Bound states of a network with eight attractive vertices and one lead

The wires are AB, AD, BG, CE, EF, FI of length 1; AC, BD, DH, EG, EH, GI of length 2. A half-infinite lead starts at E. A continuous ψ has the energy ∫ψ′² + Σαψ(vertex)², with α = −3/2 at C, D and H; α = −1 at A, B, F, G and I; α = 0 at E. Count the levels λ = −κ² below the continuum, and bound them.

Bounds on λ and κ are rounded outwards (lower ones down, upper ones up), and for the supersolution κ coth κℓ is rounded down and κ/sinh κℓ up. Percentages and factors come from the printed bounds, and are rounded up.

For given vertex values, named after the vertices, the least energy is approached with ψ linear on the wires and nearly constant on the leads:

3A²/2 + 3B²/2 + D²/2 + 3E² + F² + G² − H²/2 + I²/2 − 2AB − AC − 2AD − BD − 2BG − 2CE − DH − 2EF − EG − EH − 2FI − GI
= (F − E − I)² − (1/2)(H + D + E)² − (1/2)(I + 2E + G)² + (3/2)(G − 2B/3 + E/3)² + (3/2)(A − 2B/3 − C/3 − 2D/3)² + (1/6)(B − 2C − 7D + 2E)² − (5/6)(C + 16D/5 + 2E/5)² + (7/10)(D + 39E/7)² − (251/14)E².

With four negative squares, there are exactly four negative levels.

Cutting every wire at its midpoint lowers all levels, and forcing ψ = 0 at a vertex's neighbours raises the lowest. Either way, each attractive vertex is left at the centre of a star, whose κ solves one equation.

vertex | cut star | pinned star
A, B | κ[2 tanh(κ/2) + tanh(κ)] = 1, κ ≤ 0.745 | unbound: Σ1/ℓ = 5/2 ≥ 1
C | κ[tanh(κ/2) + tanh(κ)] = 3/2, κ ≤ 1.133 | unbound: Σ1/ℓ = 3/2 ≥ 3/2
D | κ[tanh(κ/2) + 2 tanh(κ)] = 3/2, κ ≤ 0.845 | unbound: Σ1/ℓ = 2 ≥ 3/2
F | κ[2 tanh(κ/2)] = 1, κ ≤ 1.044 | unbound: Σ1/ℓ = 2 ≥ 1
G | κ[tanh(κ/2) + 2 tanh(κ)] = 1, κ ≤ 0.67 | unbound: Σ1/ℓ = 2 ≥ 1
H | κ[2 tanh(κ)] = 3/2, κ ≤ 0.991 | κ[2 coth(2κ)] = 3/2, κ ≥ 0.643
I | κ[tanh(κ/2) + tanh(κ)] = 1, κ ≤ 0.888 | unbound: Σ1/ℓ = 3/2 ≥ 1

So −1.29 ≤ λ₁ ≤ −0.413.

For given vertex values, the least energy plus κ²∫ψ² is a quadratic form. Its matrix Q has the diagonal α + κ×(leads) + Σκ coth κℓ and the off-diagonals −κ/sinh κℓ. At κ = 0.83, (κ coth κℓ, κ/sinh κℓ) is (1.219, 0.894) for ℓ = 1; (0.892, 0.328) for ℓ = 2. Rounded down and applied to (48, 39, 70, 60, 30, 50, 31, 104, 50), Q gives

A: 2.330×48 − 0.894×(39 + 60) − 0.328×70 = 0.374
B: 2.330×39 − 0.894×(48 + 31) − 0.328×60 = 0.564
C: 0.611×70 − 0.328×48 − 0.894×30 = 0.206
D: 1.503×60 − 0.894×48 − 0.328×(39 + 104) = 0.364
E: 5.052×30 − 0.894×(70 + 50) − 0.328×(31 + 104) = 0
F: 1.438×50 − 0.894×(30 + 50) = 0.38
G: 2.003×31 − 0.894×39 − 0.328×(30 + 50) = 0.987
H: 0.284×104 − 0.328×(60 + 30) = 0.016
I: 1.111×50 − 0.894×50 − 0.328×31 = 0.682

Such a positive vector with no negative row (a supersolution) makes Q positive semidefinite, so λ₁ ≥ −0.6889. In general Q has one negative pivot for each level below −κ². Take the pivots from A to I.

At κ = 0.827 they are 2.33, 1.98, 0.554, 0.874, 3.51, 1.21, 1.38, 0.065, 0.0058, and at 0.826 the negative one is I's −0.024, so −0.6840 ≤ λ₁ ≤ −0.6822.
At κ = 0.675 they are 2.07, 1.65, 0.334, 0.210, −0.336, 3.86, 5.33, 0.455, 0.0045, and at 0.674 the negative ones are E's −0.44 and I's −0.00018, so −0.4557 ≤ λ₂ ≤ −0.4542.
At κ = 0.53 they are 1.86, 1.37, 0.139, −1.07, 3.13, 0.893, 1.25, −0.141, 0.0046, and at 0.529 the negative ones are D's −1.1, H's −0.14 and I's −0.0035, so −0.2809 ≤ λ₃ ≤ −0.2798.
At κ = 0.386 they are 1.69, 1.13, −0.037, 5.91, 0.486, −0.862, 2.46, −0.178, 0.014, and at 0.385 the negative ones are C's −0.038, F's −0.95, H's −0.18 and I's −0.0099, so −0.14900 ≤ λ₄ ≤ −0.14822.

Against those upper bounds, κ² of the deepest cut stars overstates the binding energies by at most 89%, a factor of 2.4, a factor of 3.6 and a factor of 5.4, and the supersolution, with κ set just above the numerical ground state's, overstates the first by at most 0.99%.